Torsional levels of propargyl azide

Let φ be the C–C–N–N dihedral angle of propargyl azide (SMILES C#CCN=[N+]=[N-]). In cm⁻¹, on 2π-periodic functions,

H = −(d/dφ)F(d/dφ) + V, F = 1.27 + 0.63 cos φ + 0.49 cos 2φ + 0.22 cos 3φ + 0.11 cos 4φ,
V = 389 − 331 cos φ + 47 cos 2φ + 179 cos 3φ + 11 cos 4φ.

V was fitted to MP2/def2-TZVP energies along a relaxed scan (rms error 2 cm⁻¹), and F to the inverse reduced moment of inertia; the rounded numbers define H. Let E₀ < E₁ < … be the levels whose states are even in φ. Bound the ground level E₀ and the spacings above it, and find what they prove about the shape of propargyl azide. All claims are about this model, not about experiment.

Bounds, including derived ones, the tabulated min U and any figure marked "at least" or "at most", are rounded outwards (lower ones down, upper ones up). Percentages come from the printed numbers.

Between 0° and 180°, V peaks at 0° (295.0) and 133° (739.7). The well at 53° has V = 0.399 and V″ = 1900.50, so its harmonic quantum is √(2·1.21912·1900.50) = 68.073 and its harmonic ground level 34.436. The well at 180° has V = 599.000 and V″ = 916.000, so its harmonic quantum is √(2·1.02000·916.000) = 43.228 and its harmonic ground level 620.614.

For any S(φ), Barta's inequality with exp S gives E₀ ≥ min U, where U = V − (FS′)′ − FS′². A cosine series S makes U a polynomial in cos φ, whose minimum is checked by Sturm's theorem.

S = 17.4 cos φ − 7.4 cos 2φ gives U ≈ 153.6 − 91.3 cos φ + 146.1 cos 2φ − 50.1 cos 3φ + 98.8 cos 4φ − 1.1 cos 5φ + 1.9 cos 6φ − 2.1 cos 7φ + 6.0 cos 8φ, with the minima 23.2 at 52° and 26.7 at 119°.

S = 15.117 cos φ − 5.614 cos 2φ − 1.462 cos 3φ gives a U with the minima 34.036 at 45°, 34.027 at 60° and 34.067 at 86°.

S = 7.5603 cos φ − 3.3921 cos 2φ − 0.0464 cos 3φ − 2.4353 cos 4φ + 1.3324 cos 5φ − 0.41506 cos 6φ gives a U with the minima 34.448 at 39°, 34.444 at 53°, 34.444 at 66° and 34.455 at 161°.

cosines in S | best min U found | distance to the upper bound 34.612869, relative to the zero-point energy 34.2 | time
1 | 0.3 | 100% | 60 ms
2 | 23.2 | 33% | 100 ms
3 | 34.02 | 1.7% | 200 ms
4 | 34.03 | 1.7% | 200 ms
6 | 34.44 | 0.51% | 300 ms
8 | 34.566 | 0.14% | 500 ms
12 | 34.602 | 0.032% | 1.2 s

Excited levels need another argument. Keep cos mφ for m ≤ M. Within the omitted waves H ≥ 0.86m², and only the first 4 of them couple back, so a finite matrix bounds every level from below. That floor passes E₁₁ only from m ≈ √(619.5/0.86) = 26.8. The upper ends are Ritz values, and the results after this table use M = 48. Rows that would repeat the one above are left out.

M | E₀ | E₁₁ | time
18 | [34.602, 34.618] | [454, 695] | 10 ms
24 | [34.612850, 34.612883] | [572, 625] | 20 ms
30 | [34.612868, 34.612869] | [618.1, 619.5] | 30 ms
36 | [34.612868, 34.612869] | [619.488039, 619.488040] | 30 ms

In this table Barta's bound with 4 cosines is passed at M = 18. The lowest harmonic level, 34.436, is too low by at least 0.17.

With E₁ in [100.3128, 100.3129], the spacing E₁ − E₀ is 65.699 to 65.701. The same truncation works in the other sector, where the bounds are subtracted before rounding. Among sin mφ, the lowest level is 0.00041968 to 0.00041969 above E₀. E₀ is about 260.4 below the lowest peak, at 0°.

Which levels belong to the well at 180°? A Ritz vector's residual, over the certified distance to the neighbouring levels, bounds the error in any probability (Davis–Kahan), here by 0.0006. The weights from 133° to 180°, with its symmetric images, are:

level | energy | weight
E₀ | [34.612868, 34.612869] | ≤ 0.001
E₁ | [100.3128, 100.3129] | ≤ 0.001
E₂ | [163.3979, 163.3980] | ≤ 0.001
E₈ | [491.8992, 491.8993] | ≤ 0.001
E₉ | [552.9260, 552.9261] | ≤ 0.001
E₁₀ | [612.3250, 612.3251] | ≤ 0.001
E₁₁ | [619.488039, 619.488040] | ≥ 0.999

The omitted levels, E₃ to E₇, have weights of at most 0.001. So E₁₁ is the first of these levels to lie mostly in that range, and it is below the well's rim, 739.7. That conformer of propargyl azide is 584.87 to 584.88 cm⁻¹ above the ground level. Against the well at 53°, the minima alone would say 598.60, and the harmonic levels 586.18.

Gaps and ratios use the printed bounds unless stated. Intermediate decimals and uncertified values are each rounded from full precision, but the harmonic levels and the differences between wells use the printed ones.